Weighted clusters for the spin-1/2 Heisenberg model in a field on the breathing pyrochlore lattice, J = (0.6, 1), h = 0.6

Spins 1/2 sit on the infinite breathing pyrochlore lattice. Its 3D cell has four sites (A1 to A4), and A2(0,0,1) is A2 shifted by (0,0,1) cells. Each cell's twelve bonds form two symmetry classes:
class 1, J₁ = 0.6: A1–A2, A1–A3, A1–A4, A2–A3, A2–A4, A3–A4 (making tetrahedra)
class 2, J₂ = 1: A1–A2(0,0,1), A1–A3(0,−1,0), A1–A4(−1,0,0), A2–A3(0,−1,−1), A2–A4(−1,0,−1), A3–A4(−1,1,0) (making tetrahedra)
H = Σ J Sᵢ·Sⱼ − h Σ Sᶻᵢ counts each bond once, with h = 0.6 and ħ = 1. Bound the ground-state energy per site, e.

Bounds are rounded outwards (lower ones down, upper ones up), and a tiny safety margin can shift even round values. Gaps and percentages come from the printed numbers.

Let c₁, c₂ be the means of ⟨S·S⟩ over each class and m that of ⟨Sᶻ⟩ over the sites. Then e = 0.9 c₁ + 1.5 c₂ − 0.6 m. Let each bond take the field 0.125 |J| from each end. One bond splits by its total Sᶻ, with levels −0.45, 0.15, 0.075, 0.225 in class 1; −0.75, 0.25, 0.125, 0.375 in class 2. Term by term, e ≥ −(3/2) × 0.45 − (3/2) × 0.75 = −1.8000.

Any state bounds e from above. These repeat a unit along the given cell vectors, perhaps with commuting or disjoint gates on top, so that interval arithmetic can evaluate them on the infinite lattice.
optimized unit | repeated by | e ≤
four unentangled spins | (1,0,0) (0,1,0) (0,0,1) | −0.2281
four spins with 12 commuting gates exp(−iθSᶻSᶻ), one a bond, in local axes | (1,0,0) (0,1,0) (0,0,1) | −0.3804
one 16-site cluster | (1,0,0) (1,−1,1) (0,2,2) | −0.3890
one 16-site cluster joined by three 4-site gates | (1,1,1) (1,0,2) (1,−1,−1) | −0.4038

For Anderson's cluster bound, spread one cell's total couplings, 3.6 for c₁, 6 for c₂ and −2.4 for m, over the matching terms in a cluster, to make an operator W. Averaged over its symmetry copies, ⟨W⟩ = 4e in the ground state, so e ≥ λ/4 for its lowest eigenvalue λ. The weights can be tuned, and other terms added with weights that cancel over equivalent places, since neither changes that average. These are six of 46 clusters tried with tuned weights, each the best trade-off of bound and simplicity in its size range, except V, picked as a weaker contrast:
I, a class-1 triangle with two of its ten neighbours: A1, A2, A4, A1(0,0,−1), A4(−1,0,−1)
II, A1 with its six neighbours: A1, A2, A3, A4, A2(0,0,1), A3(0,−1,0), A4(−1,0,0)
III, A1 with its six neighbours and one further site: A1, A2, A3, A4, A2(0,0,1), A3(0,−1,0), A4(−1,0,0), A1(0,0,−1)
IV, a class-2 bond with its eight neighbours and two further sites: A1, A2(0,0,1), A3(0,−1,0), A4(−1,0,0), A2, A1(0,0,1), A1(0,0,−1), A2(0,0,2), A3, A4, A3(0,0,1), A4(0,0,1)
V, a hexagon with six of its twelve neighbours: A1, A2, A3(0,−1,−1), A1(0,−1,−1), A2(0,−1,0), A3(0,−1,0), A4(−1,0,0), A4(−1,0,−1), A4(−1,−1,−1), A1(0,0,−1), A2(0,0,1), A3(0,−2,−1)
VI, a class-2 triangle with its ten neighbours and one further site: A1, A2(0,0,1), A4(−1,0,0), A3(0,−1,0), A3, A2, A4, A3(−1,0,0), A1(−1,0,0), A2(−1,0,0), A3(0,0,1), A1(0,0,1), A4(0,0,1), A1(0,−1,0)

The table has certified lower bounds on e, with the number of free weights in brackets. The gap is from a row's best bound to the best trial state's energy, relative to that energy's magnitude, 0.4038.
cluster | sites | bonds by class | equal weights | tuned weights | added pair terms | added three-site terms | gap | seconds
I | 5 | 3+3 | −0.6601 | −0.6181 (4) | −0.6140 (8) | −0.6067 (10) | 50% | 0.2
II | 7 | 6+6 | −0.5519 | −0.4800 (4) | −0.4783 (8) | −0.4767 (14) | 18% | 0.6
III | 8 | 6+7 | −0.6130 | −0.4800 (12) | −0.4783 (36) | −0.4765 (108) | 18% | 2
IV | 12 | 12+8 | −0.6890 | −0.4740 (10) | −0.4738 (32) | −0.4694 (100) | 16% | 50
V | 12 | 3+18 | −0.8702 | −0.7653 (5) | −0.7575 (17) | −0.7551 (67) | 87% | 11
VI | 14 | 19+6 | −0.5718 | −0.4705 (21) | not run | not run | 17% | 28
On IV, tuned weights close 75% of the gap from −0.6890, added pair terms 0.070% and added three-site terms 1.5%. The 8 sites of III beat the 12 of V by 0.2786.

Number the sites of IV from 1 to 12. Each row's terms share its weight evenly.
for | terms | equal weight | mean in a ground state of that W | tuned weight
c₁ | 1–5, 2–6 | 0.6 | 0.009 | 0.931
c₁ | 1–9, 1–10, 2–11, 2–12 | 1.2 | −0.214 | 1.853
c₁ | 5–9, 5–10, 6–11, 6–12 | 1.2 | −0.179 | 0.545
c₁ | 9–10, 11–12 | 0.6 | 0.250 | 0.271
c₂ | 1–2 | 0.75 | 0.215 | 1.432
c₂ | 1–3, 1–4, 2–3, 2–4 | 3 | −0.453 | 3.974
c₂ | 3–4 | 0.75 | 0.250 | 0.593
c₂ | 5–7, 6–8 | 1.5 | −0.686 | 0.001
m | 1, 2 | −0.4 | −0.194 | −1.379
m | 3, 4 | −0.4 | 0.231 | −0.686
m | 5, 6 | −0.4 | −0.144 | −0.112
m | 7, 8 | −0.4 | 0.177 | 0
m | 9, 10, 11, 12 | −0.8 | 0.465 | −0.223
Equal weights let c₂ be −0.686 on 5–7 but 0.250 on the equivalent 3–4. Tuning gives these two terms the weights 0.00050 and 0.59, and both means become −0.202 in a mixture of the tuned W's lowest states. For total Sᶻ = −2, −1, 0, 1, 2, W's lowest levels are −1.8957, −1.8959, −1.8963, −1.8961, −1.8959, and no other sector goes below the least of them. With these rounded weights, interval Cholesky factorization proves W ≥ −1.8963, so e ≥ −0.4741. The table's −0.4740 comes from a separate certificate, with the weights tuned to seven decimals.

That optimum still tells apart operators that the lattice makes equivalent. Added terms equalize the set below, the best of up to four tried, using three of the 22 further free weights.
added terms | mean beforehand | weight
SˣSˣ + SʸSʸ on 1–2 | −0.137 | 0.0858
SˣSˣ + SʸSʸ on 1–3, 1–4, 2–3, 2–4 | −0.137 | −0.0225
SˣSˣ + SʸSʸ on 3–4 | −0.153 | −0.0625
SˣSˣ + SʸSʸ on 5–7, 6–8 | −0.113 | −0.0008
The 13 earlier weights are now 0.9333, 1.8511, 0.5464, 0.2692, 1.38, 3.9875, 0.6293, 0.0032, −1.3756, −0.697, −0.1091, 0.0001, −0.2184. With this rounding, W ≥ −1.8954, so e ≥ −0.4739, a gain of 0.0002. The table's −0.4738 comes from a separate certificate, with all 32 free weights tuned to seven decimals.

The best lower bound is the table's entry for IV with added three-site terms, whose certificate isn't printed. So −0.4694 ≤ e ≤ −0.4038, which is 0.1757 to 0.2413 below the unentangled state's −0.2281. Diagonalizing 16 sites with periods (1,1,1) (1,−1,1) (1,−1,−1) gives an uncertified −0.4516.
uncertified mean | optimum of cluster IV | best trial state | difference × coefficient in e
c₁ | −0.1520 | −0.0953 | 0.0510
c₂ | −0.2056 | −0.1938 | 0.0177
m | 0.0403 | 0.0457 | −0.0032
The last column adds up to 0.0655, which differs from cluster IV's gap of 0.0656 owing to rounding.

Retuning cluster IV, without added terms, at other values of h gives these bounds, beside its uncertified means:
h | e ≥ | c₁ | c₂ | m
0 | −0.4598 | −0.15 | −0.22 | 0.00
0.2 | −0.4613 | −0.15 | −0.21 | 0.02
0.4 | −0.4660 | −0.15 | −0.21 | 0.03
0.8 | −0.4872 | −0.16 | −0.19 | 0.08
1 | −0.5053 | −0.16 | −0.18 | 0.09
1.4 | −0.5515 | −0.14 | −0.15 | 0.14
Used as a trial state at another h, the original ground state has energy e + (−m)(h − 0.6), which can't be below that row's bound. Since e ≤ −0.4038, h = 1.4 gives m ≤ (−0.5515 + 0.4038)/(−0.8) ≤ 0.185 and h = 0 gives m ≥ (−0.4598 + 0.4038)/0.6 ≥ −0.094.